Proving Temple's hypothesis for ¹A′, ³A′ and ³A″ in BeHeH⁵⁺ (isosceles triangle with apex angle 120°, R = 1 bohr)

Two electrons move in the continuum around fixed nuclei: Be and H are each a distance R from He, at an angle of 120°, where R = 1. In atomic units Ĥ = h₁ + h₂ + 1/r₁₂, with h = −∇²/2 − 4/r_Be − 2/r_He − 1/r_H. Energies omit the nuclear repulsion, 2/1 + 8/1 + 4/1.732 ≈ 12.309. The point group is Cs, with Be at (0.52, 0, 0), He at (−0.46, −0.24, 0) and H at (−1.15, 0.48, 0). In each of the sectors ¹A′ (totally symmetric), ³A′ and ³A″ (transforming like z), the levels are E₀ ≤ E₁ ≤ …, with each multiplet counted once. How much repulsion must a bound on E₁ keep for Temple's inequality to bound E₀?

Bounds are rounded outwards (lower ones and ρ down, upper ones up). Gaps and widths come from the printed numbers, and the gaps are rounded up.

For a normalized ψ of K symmetrized correlated Gaussians, λ = ⟨Ĥ⟩ is an upper bound and r = (Ĥ − λ)ψ is the residual. If λ < ρ ≤ E₁, then (Ĥ − E₀)(Ĥ − ρ) ≥ 0, which gives Temple's E₀ ≥ λ − ‖r‖²/(ρ − λ). Even with half its kinetic energy, h is certified to stay above −20. So with T the electrons' kinetic energy and any s > 0, Ĥ + c ≥ (T + s)/2 for c = 40 + s/2. Dividing the product by Ĥ + c discounts the residual's short wavelengths, and gives the weighted bound E₀ ≥ λ − μ(ρ + c)/(ρ − λ) for a certified μ ≥ 2⟨r|(T + s)⁻¹|r⟩. Both norms are rounded up far enough to cover the rounding of λ.

The states of h below −1.23 are counted by the eigenvalues above 1 of its Birman–Schwinger kernel. Expanding that in 1950 Sturmians, with a bound on the rest, shows that eigenvalue number 30 is at most 0.966, so there are only 29: 19×a′ + 10×a″. Gaussian orbitals |i⟩ approximate those, and 5×a′ + 2×a″ more, marked °, allow for correlation. Bounds on their residuals prove h ≥ Σ eᵢ|i⟩⟨i| − 1.23(1 − P), where P projects on all 36. These are the main ones used below, with their radius about the centre of charge, their mean inverse distance from each kind of centre (which shows where they sit) and their e:

orbital | √⟨r²⟩ | ⟨1/r_Be⟩ | ⟨1/r_He⟩ | ⟨1/r_H⟩ | e
1a′ | 0.642 | 3.93 | 1.07 | 0.60 | −10.650
2a′ | 0.828 | 1.23 | 2.31 | 1.02 | −6.347
3a′ | 1.15 | 1.06 | 0.98 | 0.83 | −4.318
1a″ | 1.15 | 1.12 | 0.93 | 0.62 | −4.203
4a′ | 1.6 | 1.05 | 0.71 | 0.56 | −3.636
5a′ | 1.5 | 0.91 | 0.86 | 1.19 | −3.274
2a″ | 1.7 | 0.73 | 0.75 | 0.68 | −2.679
3a″ | 1.9 | 0.62 | 0.62 | 0.52 | −2.358
9a′ | 2.4 | 0.56 | 0.54 | 0.46 | −2.154
4a″ | 2.5 | 0.57 | 0.52 | 0.41 | −2.118
11a′ | 2.9 | 0.50 | 0.51 | 0.55 | −1.718
7a″ | 3.3 | 0.41 | 0.42 | 0.38 | −1.500
19a′ | 4.2 | 0.34 | 0.33 | 0.29 | −1.286
21a′° | 1.7 | 2.45 | 1.16 | 0.78 | −0.540
11a″° | 1.8 | 1.23 | 1.22 | 0.66 | −0.330
23a′° | 1.7 | 2.16 | 1.13 | 0.68 | −0.260
24a′° | 1.9 | 1.59 | 1.04 | 0.65 | −0.047

Without repulsion a configuration has its bare energy, the sum of its e. A state with an electron outside P is only known to lie above −10.650 − 1.23 = −11.880, a ceiling on every bound from these orbitals. Bazley's projection restores part of the repulsion: by Cauchy–Schwarz, 1/r₁₂ is at least the operator that is (Q r₁₂ Q)⁻¹ on a set Q of configurations and 0 elsewhere, so that replacement lowers every level. A bound is set either by an eigenvalue of the matrix inside Q or by something left outside. Q starts from the lowest two configurations. Each later step adds the lowest one outside if that holds the bound down, and otherwise the one that gains most at that step. The first few give a certificate: with their bare energies D on a diagonal and a rounded matrix M ≥ Q r₁₂ Q, completing squares in D + M⁻¹ − x leaves as many negative ones as there are eigenvalues below x. That is done with the exact M⁻¹ and shown rounded, without terms under 0.0005, and rounding M and x can leave it a little below the table's row for the same configurations. The conclusions use each table's last row, and not these short certificates. Each table also shows how far below λ the two bounds on E₀ fall with that ρ, rounded up.

¹A′ has 24·25/2 (a′⊗a′) + 12·13/2 (a″⊗a″) = 378 configurations. With K = 256 (24 s), λ = −19.0091382, ‖r‖² = 0.956, s = 10, c = 45 and μ = 2.83×10⁻⁶.

added to Q | its bare energy | ρ set by | ρ | ρ − λ | Temple gap | weighted gap
nothing |  | 1a′ 2a′ | −16.997 | 2.0121382 | 0.476 | 0.0000394
(1a′)² | −10.650 − 10.650 = −21.300 | 1a′ 2a′ | −16.997 | 2.0121382 | 0.476 | 0.0000394
1a′ 2a′ | −10.650 − 6.347 = −16.997 | Q's matrix | −16.014 | 2.9951382 | 0.320 | 0.0000274
1a′ 5a′ | −10.650 − 3.274 = −13.924 | Q's matrix | −15.981 | 3.0281382 | 0.316 | 0.0000272
1a′ 21a′° | −10.650 − 0.540 = −11.190 | Q's matrix | −15.968 | 3.0411382 | 0.315 | 0.0000271
1a′ 11a′ | −10.650 − 1.718 = −12.368 | Q's matrix | −15.951 | 3.0581382 | 0.313 | 0.0000269
1a′ 23a′° | −10.650 − 0.260 = −10.910 | Q's matrix | −15.940 | 3.0691382 | 0.312 | 0.0000268
all 378 |  | Q's matrix | −15.861 | 3.1481382 | 0.304 | 0.0000262

Dropping the repulsion already gives ρ > λ. For the first three, with x = −15.983:

rows of M | rows of M⁻¹, to four decimals | diagonal of D + M⁻¹ − x
0.562  −0.134  −0.074 | 1.8574  0.2606  0.1208 | −3.4596
−0.134  1.066  −0.239 | 0.2606  1.0061  0.1571 | −0.0079
−0.074  −0.239  1.653 | 0.1208  0.1571  0.6331 | 2.6921

The quadratic form is about −3.460(v₁ − 0.075v₂ − 0.035v₃)² + 2.696(v₃ + 0.062v₂)² + 0.0014v₂². Outside Q nothing is below 1a′ 3a′ at −14.968, so E₁ ≥ −15.983, against the table's −15.981.

³A′ has 24·23/2 (a′⊗a′) + 12·11/2 (a″⊗a″) = 342 configurations. With K = 256 (22 s), λ = −16.035682, ‖r‖² = 0.933, s = 10, c = 45 and μ = 1.23×10⁻⁵.

added to Q | its bare energy | ρ set by | ρ | ρ − λ | Temple gap | weighted gap
nothing |  | 1a′ 3a′ | −14.968 | 1.067682 | 0.874 | 0.000346
1a′ 2a′ | −10.650 − 6.347 = −16.997 | 1a′ 3a′ | −14.968 | 1.067682 | 0.874 | 0.000346
1a′ 3a′ | −10.650 − 4.318 = −14.968 | 1a′ 4a′ | −14.286 | 1.749682 | 0.534 | 0.000216
1a′ 4a′ | −10.650 − 3.636 = −14.286 | Q's matrix | −14.163 | 1.872682 | 0.499 | 0.000203
1a′ 9a′ | −10.650 − 2.154 = −12.804 | Q's matrix | −14.146 | 1.889682 | 0.494 | 0.000201
1a′ 24a′° | −10.650 − 0.047 = −10.697 | Q's matrix | −14.139 | 1.896682 | 0.492 | 0.000201
1a′ 19a′ | −10.650 − 1.286 = −11.936 | Q's matrix | −14.130 | 1.905682 | 0.490 | 0.000200
all 342 |  | Q's matrix | −14.084 | 1.951682 | 0.479 | 0.000195

Dropping the repulsion already gives ρ > λ. For the first three, with x = −14.165:

rows of M | rows of M⁻¹, to four decimals | diagonal of D + M⁻¹ − x
1.169  −0.053  −0.117 | 0.8640  0.0325  0.0707 | −1.9680
−0.053  1.246  0.074 | 0.0325  0.8063  −0.0400 | 0.0033
−0.117  0.074  1.395 | 0.0707  −0.0400  0.7249 | 0.6039

The quadratic form is about −1.968(v₁ − 0.017v₂ − 0.036v₃)² + 0.606(v₃ − 0.064v₂)² + 0.0014v₂². Outside Q nothing is below 1a′ 5a′ at −13.924, so E₁ ≥ −14.165, against the table's −14.163.

³A″ has 24·12 (a′⊗a″) = 288 configurations. With K = 256 (36 s), λ = −13.89894, ‖r‖² = 1.60, s = 10, c = 45 and μ = 3.83×10⁻⁵.

added to Q | its bare energy | ρ set by | ρ | ρ − λ | Temple gap | weighted gap
nothing |  | 1a′ 2a″ | −13.329 | 0.56994 | 2.81 | 0.00213
1a′ 1a″ | −10.650 − 4.203 = −14.853 | 1a′ 2a″ | −13.329 | 0.56994 | 2.81 | 0.00213
1a′ 2a″ | −10.650 − 2.679 = −13.329 | 1a′ 3a″ | −13.008 | 0.89094 | 1.80 | 0.00138
1a′ 3a″ | −10.650 − 2.358 = −13.008 | 1a′ 4a″ | −12.768 | 1.13094 | 1.42 | 0.00110
1a′ 4a″ | −10.650 − 2.118 = −12.768 | Q's matrix | −12.736 | 1.16294 | 1.38 | 0.00107
1a′ 7a″ | −10.650 − 1.500 = −12.150 | Q's matrix | −12.724 | 1.17494 | 1.37 | 0.00106
1a′ 11a″° | −10.650 − 0.330 = −10.980 | Q's matrix | −12.708 | 1.19094 | 1.35 | 0.00104
all 288 |  | Q's matrix | −12.684 | 1.21494 | 1.32 | 0.00102

Dropping the repulsion already gives ρ > λ. For the first three, with x = −12.737:

rows of M | rows of M⁻¹, to four decimals | diagonal of D + M⁻¹ − x
1.191  −0.191  0.017 | 0.8548  0.0939  −0.0060 | −1.2612
−0.191  1.737  −0.035 | 0.0939  0.5862  0.0101 | −0.0058
0.017  −0.035  1.869 | −0.0060  0.0101  0.5353 | 0.2643

The quadratic form is about −1.261(v₁ − 0.074v₂ + 0.005v₃)² + 0.264(v₃ + 0.037v₂)² + 0.0009v₂². Outside Q nothing is below 1a′ 4a″ at −12.768, so E₁ ≥ −12.768.

Below, E₀ is enclosed by λ and the smallest gap. Separate Ritz calculations bound E₁ from above. The width of E₀'s enclosure is given relative to the ionization energy (the ion's ground energy, from a separate trial function, less this level's upper bound: −10.643 + 19.009 = 8.366 for ¹A′, −10.643 + 16.035 = 5.392 for ³A′, −10.643 + 13.898 = 3.255 for ³A″).

sector | leading configurations of E₀ → E₁ (uncertified) | E₀ | width | E₁ | E₁ − E₀
¹A′ | (1a′)² (97%) → 1a′ 2a′ (96%) | [−19.0091644, −19.0091382] | 0.00031% | [−15.861, −15.763] | [3.148, 3.247]
³A′ | 1a′ 2a′ (99%) → 1a′ 3a′ (96%) | [−16.035877, −16.035682] | 0.0036% | [−14.084, −14.057] | [1.951, 1.979]
³A″ | 1a′ 1a″ (97%) → 1a′ 2a″ (95%) | [−13.89996, −13.89894] | 0.031% | [−12.684, −12.652] | [1.214, 1.248]

The second Ritz value of ψ's Gaussians, −13.909 in ³A′ and −12.642 in ³A″, is above E₁ and would be a false ρ. The lowest triplet is ³A′, as the same methods give ³A″ ≥ −13.89996.